A one-dimensional cluster A₂B₂ with contact forces

The real line holds two bosons A of mass 5 and two bosons B of mass 2. H = Σpᵢ²/2mᵢ + Σgᵢⱼδ(xᵢ − xⱼ) over six pairs (ħ = 1), where g(AA) = −1, g(AB) = −1 and g(BB) = 2. Is A₂B₂ stable, and where is the bottom E of its spectrum?

Decimal bounds, including those on the margin of stability, are rounded outwards (lower ones down, upper ones up). Percentages come from the printed bounds.

A pair of reduced mass μ has the cusp exp(−κ|x|), with κ = −μg: κ(AA) = 1 × 5/2 = 5/2, κ(AB) = 1 × 10/7 = 10/7 and κ(BB) = −2 × 1 = −2. So A₂ is bound at −½ × 5/2 × 1 = −5/4 and AB is bound at −½ × 10/7 × 1 = −5/7.

Hall–Post: the internal kinetic energy is the sum of the pairs' relative ones with weights (mᵢ + mⱼ)/14, and each weight divides that pair's energy. Dropping the BB repulsion leaves E ≥ −(5/4)/(5/7) − 4 × (5/7)/(1/2) = −209/28 ≥ −7.4643.

Barta: E is at least the least Hψ/ψ of any positive ψ. The product ψ of the six cusps cancels every δ, and decays in each gap at the rate a = Σκ of the pairs spanning it. With vᵢ = −∂ᵢ ln ψ/mᵢ, the four orderings up to reflection have
ordering | a | v | Hψ/ψ = −Σ½mv² | probability
AABB | 75/14, 40/7, 6/7 | −15/14, −1/14, 17/7, 3/7 | −1125/392 − 5/392 − 289/49 − 9/49 = −251/28 | 235/1917
ABAB | 75/14, 47/14, 6/7 | −15/14, 1, 1/2, 3/7 | −1125/392 − 1 − 5/8 − 9/49 = −131/28 | 400/1917
ABBA | 75/14, 47/14, 75/14 | −15/14, 1, −1, 15/14 | −1125/392 − 1 − 1 − 1125/392 = −1517/196 | 32/1917
BAAB | 6/7, 47/14, 6/7 | −3/7, −1/2, 1/2, 3/7 | −9/49 − 5/8 − 5/8 − 9/49 = −317/196 | 1250/1917
The least value, in AABB, proves E ≥ −251/28 ≥ −8.9643. The probabilities go as 1/Πa, halved for ABBA and BAAB with no separate mirror image, and averaging gives E ≤ −58309/17892 ≤ −3.2589.

The v need not be a gradient. Squaring ∂ᵢ + mᵢvᵢ proves E ≥ −max Σ½mv² whenever the separation speeds of two neighbours, before and after their exchange, add up to at least −2g: 2 for AA, 2 for AB and −4 for BB. The optimum rounds to this, with v reversed and negated in mirror images.
ordering | v | Σ½mv²
AABB | −0.83, 0.17, 1.68, 0 | 4.6169
ABAB | −1.06, 0.14, 0.63, 0.91 | 4.64895
ABBA | −0.72, 1, −1, 0.72 | 4.592
BAAB | −1.3, −0.5, 0.5, 1.3 | 4.63
In AABB, for instance, AA has 2 × 1 = 2, AB has 1.51 + 0.49 = 2 with ABAB and BB has 2 × (−1.68) = −3.36. Hence E ≥ −4.64895.

For an upper bound, let the rate in a gap depend freely on the two groups that it separates: a = 5 for A–AB₂, 1.7 for B–A₂B, 5.1 for A₂–B₂ and 4.2 for AB–AB.
ordering | probability | v | Σ½mv² | contacts Σga
AABB | 0.2377 | −1, −0.02, 1.7, 0.85 | 6.114 | −5 − 5.1 + 3.4 = −6.7
ABAB | 0.2887 | −1, 0.4, 0.5, 0.85 | 4.008 | −5 − 4.2 − 1.7 = −10.9
ABBA | 0.0491 | −1, 0.4, −0.4, 1 | 5.320 | −5 + 8.4 − 5 = −1.6
BAAB | 0.4245 | −0.85, −0.5, 0.5, 0.85 | 2.695 | −1.7 − 4.2 − 1.7 = −7.6
The unrounded entries give E ≤ −4.0288, and sums of 3, 8 and 24 such functions, with identical particles told apart and then symmetrized, give −4.1346, −4.1951 and −4.2021 (0.98 s).

Against E ≤ −4.2021, relative gaps are 78% for Hall–Post, 113% for Barta and 10% for the unrounded v, whose bound is −4.6273 (10 ms). Dropping the BB repulsion lowers that to −5.949. Uncertified, the optimum's multipliers (and the trial state) give probability 0.271 (0.363) to BAAB, 0.267 (0.300) to ABAB and 0.396 (0.294) to AABB, the trial state's three likeliest orderings, while ⟨δ⟩ is 3.03 (3.01) for AA, 1.61 (1.59) for AB and 0.11 (0.48) for BB.

The same bound on the fragments gives thresholds of at least −3.5418 for B + A₂B, −10/7 for AB + AB, −5/4 for A₂ + B₂ and at least −1.1195 for A + AB₂. So A₂B₂ is stable, by at least 0.6603, or about 16% of |E|.